Keeping one direction of a positive remainder for a quadratic-plus-sextic potential in two dimensions

(a) A particle in two dimensions has H = −∇² + V with V = 2r⁶ + r² (ħ²/2m = 1). E₀ is its lowest energy. Compare V with a solvable potential, then improve that bound by the Cauchy–Schwarz inequality.
(b) E₀ is its lowest energy with angular momentum ℓ = 2. The rest is as in (a).
(c) E₀ is its lowest energy with angular momentum ℓ = 3. The rest is as in (a).

Bounds are rounded outwards (lower ones down, upper ones up). Percentages come from the rounded numbers as printed.

(a) The ground state has no node, so work among radial states. Here ∇²ψ = ψ″ + ψ′/r, with weight r.

With the harmonic potential V₀ = 9r², H₀ has levels eₙ = 3(4n + 2). It has φ = e^(−3r²/2) at energy e₀ = 6 and a gap Δ = 12 above it. The remainder P = V − V₀ + 25/4 is nonnegative,
  V − V₀ + 25/4 = 2r⁶ − 8r² + 25/4 = 2r²(r² − 1)² + 4(r² − 5/4)² ≥ 0
and dropping it gives E₀ ≥ 6 − 25/4 = −1/4.

Keep instead P ≥ |Pφ⟩⟨Pφ|/⟨P⟩ and H₀ ≥ e₀ + Δ(1 − |φ⟩⟨φ|). Their sum exceeds e₀ by at least the lower eigenvalue δ of a 2 × 2 matrix on the span of φ and Pφ, with trace Δ + ⟨P²⟩/⟨P⟩ and determinant Δ⟨P⟩. Averaging over the normalized φ², ⟨rⁿ⁺²⟩/⟨rⁿ⟩ = (n + 2)/6, so ⟨r²⟩ = 1/3, ⟨r⁴⟩ = 2/9, ⟨r⁶⟩ = 2/9, ⟨r⁸⟩ = 8/27 and ⟨r¹²⟩ = 80/81. Then
  ⟨P⟩ = ⟨2r⁶ − 8r² + 25/4⟩ = 4/9 − 8/3 + 25/4 = 145/36
  ⟨P²⟩ = ⟨4r¹² − 32r⁸ + 25r⁶ + 64r⁴ − 100r² + 625/16⟩ = 320/81 − 256/27 + 50/9 + 128/9 − 100/3 + 625/16 = 25889/1296
  trace = 12 + (25889/1296)/(145/36) = 88529/5220 and determinant = 145/3
so E₀ ≥ −1/4 + δ = −1/4 + 88529/10440 − √((88529/10440)² − 145/3) > 3.374. From above, φ itself gives E₀ ≤ −1/4 + 145/36 = 34/9 < 3.778.

Take ψ = (1 + 2r²)φ with φ = e^(−2r²), so that ψ′/φ = −8r³. Averaging over the normalized φ², ⟨rⁿ⁺²⟩/⟨rⁿ⟩ = (n + 2)/8, so ⟨r²⟩ = 1/4, ⟨r⁴⟩ = 1/8, ⟨r⁶⟩ = 3/32, ⟨r⁸⟩ = 3/32 and ⟨r¹⁰⟩ = 15/128. Then
  norm = ⟨4r⁴ + 4r² + 1⟩ = 1/2 + 1 + 1 = 5/2
  kinetic = ⟨64r⁶⟩ = 6
  potential = ⟨8r¹⁰ + 8r⁸ + 6r⁶ + 4r⁴ + r²⟩ = 15/16 + 3/4 + 9/16 + 1/2 + 1/4 = 3
and E₀ ≤ (6 + 3)/(5/2) = 18/5 = 3.6.

So 3.374 ≤ E₀ ≤ 3.600, a gap of 6.4% of the zero-point energy. Numerically (uncertified) E₀ ≈ 3.5393. On the same scale the lower bounds −0.250 and 3.374 miss it by 107% and 4.7%, and the upper bounds 3.778 and 3.600 by 6.7% and 1.7%. The projection recovers 96% of what dropping P lost.

(b) Writing ψ = r²e^(2iθ)f(r) makes f a radial function in 6 dimensions, with ∇²f = f″ + 5f′/r and weight r⁵.

With the harmonic potential V₀ = 16r², H₀ has levels eₙ = 4(4n + 6). It has φ = e^(−2r²) at energy e₀ = 24 and a gap Δ = 16 above it. The remainder P = V − V₀ + 127/8 is nonnegative,
  V − V₀ + 127/8 = 2r⁶ − 15r² + 127/8 = 2r²(r² − 3/2)² + 6(r² − 13/8)² + 1/32 ≥ 0
and dropping it gives E₀ ≥ 24 − 127/8 = 65/8.

Averaging over the normalized φ², ⟨rⁿ⁺²⟩/⟨rⁿ⟩ = (n + 6)/8, so ⟨r²⟩ = 3/4, ⟨r⁴⟩ = 3/4, ⟨r⁶⟩ = 15/16, ⟨r⁸⟩ = 45/32 and ⟨r¹²⟩ = 315/64. Then
  ⟨P⟩ = ⟨2r⁶ − 15r² + 127/8⟩ = 15/8 − 45/4 + 127/8 = 13/2
  ⟨P²⟩ = ⟨4r¹² − 60r⁸ + 127r⁶/2 + 225r⁴ − 1905r²/4 + 16129/64⟩ = 315/16 − 675/8 + 1905/32 + 675/4 − 5715/16 + 16129/64 = 3739/64
  trace = 16 + (3739/64)/(13/2) = 10395/416 and determinant = 104
so E₀ ≥ 65/8 + δ = 65/8 + 10395/832 − √((10395/832)² − 104) > 13.40. From above, φ itself gives E₀ ≤ 65/8 + 13/2 = 117/8 < 14.63.

Take f = (1 + 3r²)φ with φ = e^(−5r²/2), so that f′/φ = r − 15r³. Averaging over the normalized φ², ⟨rⁿ⁺²⟩/⟨rⁿ⟩ = (n + 6)/10, so ⟨r²⟩ = 3/5, ⟨r⁴⟩ = 12/25, ⟨r⁶⟩ = 12/25, ⟨r⁸⟩ = 72/125 and ⟨r¹⁰⟩ = 504/625. Then
  norm = ⟨9r⁴ + 6r² + 1⟩ = 108/25 + 18/5 + 1 = 223/25
  kinetic = ⟨225r⁶ − 30r⁴ + r²⟩ = 108 − 72/5 + 3/5 = 471/5
  potential = ⟨18r¹⁰ + 12r⁸ + 11r⁶ + 6r⁴ + r²⟩ = 9072/625 + 864/125 + 132/25 + 72/25 + 3/5 = 18867/625
and E₀ ≤ (471/5 + 18867/625)/(223/25) = 77742/5575 < 13.95.

So 13.40 ≤ E₀ ≤ 13.95, a gap of 4.0% of the height above the bottom of the well. Numerically (uncertified) E₀ ≈ 13.813. On the same scale the lower bounds 8.12 and 13.40 miss it by 41% and 3.0%, and the upper bounds 14.63 and 13.95 by 5.9% and 0.99%. The projection recovers 93% of what dropping P lost.

(c) Writing ψ = r³e^(3iθ)f(r) makes f a radial function in 8 dimensions, with ∇²f = f″ + 7f′/r and weight r⁷.

With the harmonic potential V₀ = 16r², H₀ has levels eₙ = 4(4n + 8). It has φ = e^(−2r²) at energy e₀ = 32 and a gap Δ = 16 above it. The remainder P = V − V₀ + 127/8 is nonnegative,
  V − V₀ + 127/8 = 2r⁶ − 15r² + 127/8 = 2r²(r² − 3/2)² + 6(r² − 13/8)² + 1/32 ≥ 0
and dropping it gives E₀ ≥ 32 − 127/8 = 129/8.

Averaging over the normalized φ², ⟨rⁿ⁺²⟩/⟨rⁿ⟩ = (n + 8)/8, so ⟨r²⟩ = 1, ⟨r⁴⟩ = 5/4, ⟨r⁶⟩ = 15/8, ⟨r⁸⟩ = 105/32 and ⟨r¹²⟩ = 945/64. Then
  ⟨P⟩ = ⟨2r⁶ − 15r² + 127/8⟩ = 15/4 − 15 + 127/8 = 37/8
  ⟨P²⟩ = ⟨4r¹² − 60r⁸ + 127r⁶/2 + 225r⁴ − 1905r²/4 + 16129/64⟩ = 945/16 − 1575/8 + 1905/16 + 1125/4 − 1905/4 + 16129/64 = 2449/64
  trace = 16 + (2449/64)/(37/8) = 7185/296 and determinant = 74
so E₀ ≥ 129/8 + δ = 129/8 + 7185/592 − √((7185/592)² − 74) > 19.70. From above, φ itself gives E₀ ≤ 129/8 + 37/8 = 83/4 = 20.75.

Take f = (1 + 5r²/2)φ with φ = e^(−5r²/2), so that f′/φ = −25r³/2. Averaging over the normalized φ², ⟨rⁿ⁺²⟩/⟨rⁿ⟩ = (n + 8)/10, so ⟨r²⟩ = 4/5, ⟨r⁴⟩ = 4/5, ⟨r⁶⟩ = 24/25, ⟨r⁸⟩ = 168/125 and ⟨r¹⁰⟩ = 1344/625. Then
  norm = ⟨25r⁴/4 + 5r² + 1⟩ = 5 + 4 + 1 = 10
  kinetic = ⟨625r⁶/4⟩ = 150
  potential = ⟨25r¹⁰/2 + 10r⁸ + 33r⁶/4 + 5r⁴ + r²⟩ = 672/25 + 336/25 + 198/25 + 4 + 4/5 = 1326/25
and E₀ ≤ (150 + 1326/25)/10 = 2538/125 < 20.31.

So 19.70 ≤ E₀ ≤ 20.31, a gap of 3.0% of the height above the bottom of the well. Numerically (uncertified) E₀ ≈ 20.217. On the same scale the lower bounds 16.12 and 19.70 miss it by 20% and 2.6%, and the upper bounds 20.75 and 20.31 by 2.6% and 0.46%. The projection recovers 87% of what dropping P lost.